Moment hierarchy for the transverse-field Ising ferromagnet on a 3/10-depleted square lattice, J = (−0.2, −1, −0.5, −0.6), h = 0.8

Spins 1/2 with Pauli matrices X, Y, Z sit on an infinite square lattice with 3/10 of its sites removed. Its 2D cell has seven sites (A1, A2, B1, B2, C, D1, D2), and B1(1,0) is B1 shifted by (1,0) cells. Each cell's nine bonds form four symmetry classes:
class 1, J₁ = −0.2: A1–B1, A1–B1(1,0), A2–B2, A2–B2(1,0) (making chains)
class 2, J₂ = −1: A1–C, A2–C(0,1) (making three-site paths)
class 3, J₃ = −0.5: B1–D1, B2–D2 (making dimers)
class 4, J₄ = −0.6: D1–D2 (making dimers)
H = Σ J ZᵢZⱼ − h Σ Xᵢ counts each bond once, with h = 0.8. Bound the ground-state energy per site, e.

Bounds and proved ranges are rounded outwards (lower ends down, upper ends up). Gaps and percentages come from the printed numbers.

Let z₁, z₂, z₃, z₄ be the means of ⟨ZZ⟩ over each class and x(A), x(B), x(C), x(D) those of ⟨X⟩ over each letter's sites. Then e = −(4/35)z₁ − (2/7)z₂ − (1/7)z₃ − (3/35)z₄ − (8/35)x(A) − (8/35)x(B) − (4/35)x(C) − (8/35)x(D). Squares give a first bound. Products are symmetrized, so that anticommuting strings cancel, and a string outside H is bounded by ±1.
Call A1 site 0 and B1, B1(1,0), C sites 1 to 3, with T₁ = Z₀Z₁+Z₀Z₂, T₂ = Z₀Z₃ and T₃ = X₀. For V = −1.3 + 0.83 T₂ + T₃,
  0 ≤ V² = 1.69 − 2.158 T₂ − 2.6 T₃ + 0.6889 T₂² + 1.66 T₂T₃ + T₃².
On average T₂ = z₂, T₃ = x(A), T₂² = 1, T₂T₃ = 0 and T₃² = 1, so −2.158 z₂ − 2.6 x(A) ≥ −3.3789.
Call B1 site 0 and A1, A1(−1,0), D1 sites 1 to 3, with T₁ = Z₀Z₁+Z₀Z₂, T₂ = Z₀Z₃ and T₃ = X₀. For V = −1.25 + 0.25 T₁ + 0.25 T₂ + T₃,
  0 ≤ V² = 1.5625 − 0.625 T₁ − 0.625 T₂ − 2.5 T₃ + 0.0625 T₁² + 0.125 T₁T₂ + 0.5 T₁T₃ + 0.0625 T₂² + 0.5 T₂T₃ + T₃².
On average T₁ = 2z₁, T₂ = z₃, T₃ = x(B), T₁² ≤ 4, T₁T₂ ≤ 2, T₁T₃ = 0, T₂² = 1, T₂T₃ = 0 and T₃² = 1, so −1.25 z₁ − 0.625 z₃ − 2.5 x(B) ≥ −3.125.
Call C site 0 and A1, A2(0,−1) sites 1 to 2, with T₁ = Z₀Z₁+Z₀Z₂ and T₂ = X₀. For V = −1.3 + 0.42 T₁ + T₂,
  0 ≤ V² = 1.69 − 1.092 T₁ − 2.6 T₂ + 0.1764 T₁² + 0.84 T₁T₂ + T₂².
On average T₁ = 2z₂, T₂ = x(C), T₁² ≤ 4, T₁T₂ = 0 and T₂² = 1, so −2.184 z₂ − 2.6 x(C) ≥ −3.3956.
Call D1 site 0 and B1, D2 sites 1 to 2, with T₁ = Z₀Z₁, T₂ = Z₀Z₂ and T₃ = X₀. For V = −1.25 + 0.37 T₁ + 0.37 T₂ + T₃,
  0 ≤ V² = 1.5625 − 0.925 T₁ − 0.925 T₂ − 2.5 T₃ + 0.1369 T₁² + 0.2738 T₁T₂ + 0.74 T₁T₃ + 0.1369 T₂² + 0.74 T₂T₃ + T₃².
On average T₁ = z₃, T₂ = z₄, T₃ = x(D), T₁² = 1, T₁T₂ ≤ 1, T₁T₃ = 0, T₂² = 1, T₂T₃ = 0 and T₃² = 1, so −0.925 z₃ − 0.925 z₄ − 2.5 x(D) ≥ −3.1101.
Multiplying by 8/91, 0.09143, 4/91 and 0.09143 and adding gives e ≥ −1.01638 + R, with the remainder R = 0.000002 z₁ − 0.00115 z₃ − 0.00115 z₄ + 0.000004 x(B) + 0.000004 x(D) (rounded away from zero). Since z₁ ≥ −1, z₃ ≤ 1, z₄ ≤ 1, x(B) ≥ −1 and x(D) ≥ −1, R ≥ −0.00231. So e ≥ −1.0187.

Any state bounds e from above. These repeat a unit along the given cell vectors, perhaps with commuting or disjoint gates on top, so that interval arithmetic can evaluate them on the infinite lattice.
optimized unit | repeated by | e ≤
seven unentangled spins | (1,0) (0,1) | −0.8965
seven spins with 9 commuting gates exp(−iθSᶻSᶻ), one a bond, in local axes | (1,0) (0,1) | −0.9217
two 14-site clusters | (2,0) (0,2) | −0.9307
two 14-site clusters joined by four 4-site gates | (2,0) (0,2) | −0.9342

The matrix ⟨P†Q⟩ over any list of operators is positive semidefinite in every state. A ground state averaged over symmetries keeps its energy, so entries can be equated under translations and 4 point operations, and many vanish or coincide by spin symmetries and time reversal. Optimizing over the remaining entries, or moments, is a semidefinite program, whose dual certificate is verified in interval arithmetic. Lists are centred on A1, B1, C and D1, with 1 included, and reach is the sum of an operator's sites' distances from the centre, in bonds. For example, with A1, B1, C, B1(1,0) as sites 0 to 3, the matrix's real part includes
P \ Q | Z₀ | Z₁ | Z₂ | Z₃ | iY₀
Z₀ | 1 | z₁ | z₂ | z₁ | x(A)
Z₁ | z₁ | 1 | ⟨Z₁Z₂⟩ | ⟨Z₁Z₃⟩ | 0
Z₂ | z₂ | ⟨Z₁Z₂⟩ | 1 | ⟨Z₁Z₂⟩ | 0
Z₃ | z₁ | ⟨Z₁Z₃⟩ | ⟨Z₁Z₂⟩ | 1 | 0
iY₀ | x(A) | 0 | 0 | 0 | 1

rung | operators added (how many at each centre) | moments | e ≥ | relative gap to −0.9342 | seconds
1 | X, Y, Z to reach 1 (12+12+9+9); H's own bond strings to reach 1 (3+3+2+2) | 43 | −0.9719 | 4.0% | <0.1
2 | X, Y, Z to reach 2 (27+27+21+18); H's own bond strings to reach 5 (16+15+14+11) | 225 | −0.9515 | 1.9% | <0.1
3 | other Pauli strings on bonds to reach 1 (24+24+16+16) | 396 | −0.9428 | 0.92% | 0.1
4 | products of spins two steps apart to reach 2 (72+72+45+36) | 973 | −0.9406 | 0.69% | 0.7
5 | three-spin products to reach 2 (81+81+27+27) | 1198 | −0.9404 | 0.66% | 2
6 | X, Y, Z to reach 4 (81+81+75+66); H's own bond strings to reach 7 (28+27+26+21) | 4380 | −0.9372 | 0.32% | 20
Three-spin products live on connected triples.

Starting from rung 5's −0.9404, each group of operators is either dropped or extended by one shell, and the extensions' gains were used to choose rung 6:
operators | e ≥ if dropped | next reach (how many) | moments | e ≥ if extended
X, Y, Z | −0.9406 | 3 (51+48+45+36) | 2239 | −0.9382
H's own bond strings | −0.9408 | 7 (28+27+26+21) | 1825 | −0.9403
other Pauli strings on bonds | −0.9405 | 3 (64+64+48+40) | 2306 | −0.9399
products of spins two steps apart | −0.9414 | not run | – | –
three-spin products | −0.9406 | 3 (216+216+135+108) | 2974 | −0.9398
Dropping products of spins two steps apart costs most, 0.001 or 16% of that rung's gap. Of the extensions that were run, that of X, Y, Z gains most, 0.0022 or 35% of that rung's gap. Adding other Pauli strings on bonds gained 0.0087 at first, but only 0.0001 of that is lost by dropping them now.

Rung 6 raises the −1.0187 worked out above to −0.9372, with a separate certificate that isn't printed. So −0.9372 ≤ e ≤ −0.9342, which is 0.0377 to 0.0407 below the unentangled state's −0.8965. Quantum Monte Carlo on 1008 sites at temperature 1/10 gives an uncertified −0.9354 ± 0.0002. Minimizing and maximizing a mean under rung 5 and e ≤ −0.9342 bounds it too.
symmetry-averaged mean | rung 6, uncertified | best trial state | proved range
z₁ | 0.234 | 0.151 | 0.093 to 0.478
z₂ | 0.616 | 0.594 | 0.472 to 0.757
z₃ | 0.356 | 0.316 | not run
z₄ | 0.405 | 0.382 | not run
x(A) | 0.755 | 0.782 | not run
x(B) | 0.895 | 0.925 | not run
x(C) | 0.656 | 0.681 | not run
x(D) | 0.860 | 0.880 | 0.712 to 0.944
ZZ on A1–D1 (2 steps) | 0.165 | not run | −0.001 to 0.455
ZZ on A1–A1(1,0) (2 steps) | 0.180 | not run | −0.167 to 0.602
ZZ on A1–D2 (3 steps) | 0.148 | not run | −0.107 to 0.466
ZZ on A1–B2(0,−1) (3 steps) | 0.182 | not run | not run
ZZ on A1–A2(1,−1) (4 steps) | 0.175 | not run | not run

At other values of h, rung 5 and a state with commuting gates, its repeating unit and angles chosen afresh for each row, give these bounds, beside some of the rung's uncertified means:
h | e ≥ | e ≤ | relative gap | x(A) | x(B) | x(C) | x(D) | ZZ on A1–D1
0.2 | −0.6458 | −0.6457 | 0.015% | 0.15 | 0.22 | 0.10 | 0.19 | 0.97
0.4 | −0.6997 | −0.6982 | 0.21% | 0.31 | 0.46 | 0.23 | 0.41 | 0.85
0.6 | −0.7973 | −0.7891 | 1.0% | 0.54 | 0.70 | 0.43 | 0.67 | 0.56
1 | −1.1100 | −1.1006 | 0.85% | 0.85 | 0.94 | 0.77 | 0.92 | 0.10
1.2 | −1.2910 | −1.2852 | 0.45% | 0.90 | 0.97 | 0.84 | 0.94 | 0.05
1.6 | −1.6678 | −1.6650 | 0.17% | 0.94 | 0.98 | 0.91 | 0.97 | 0.02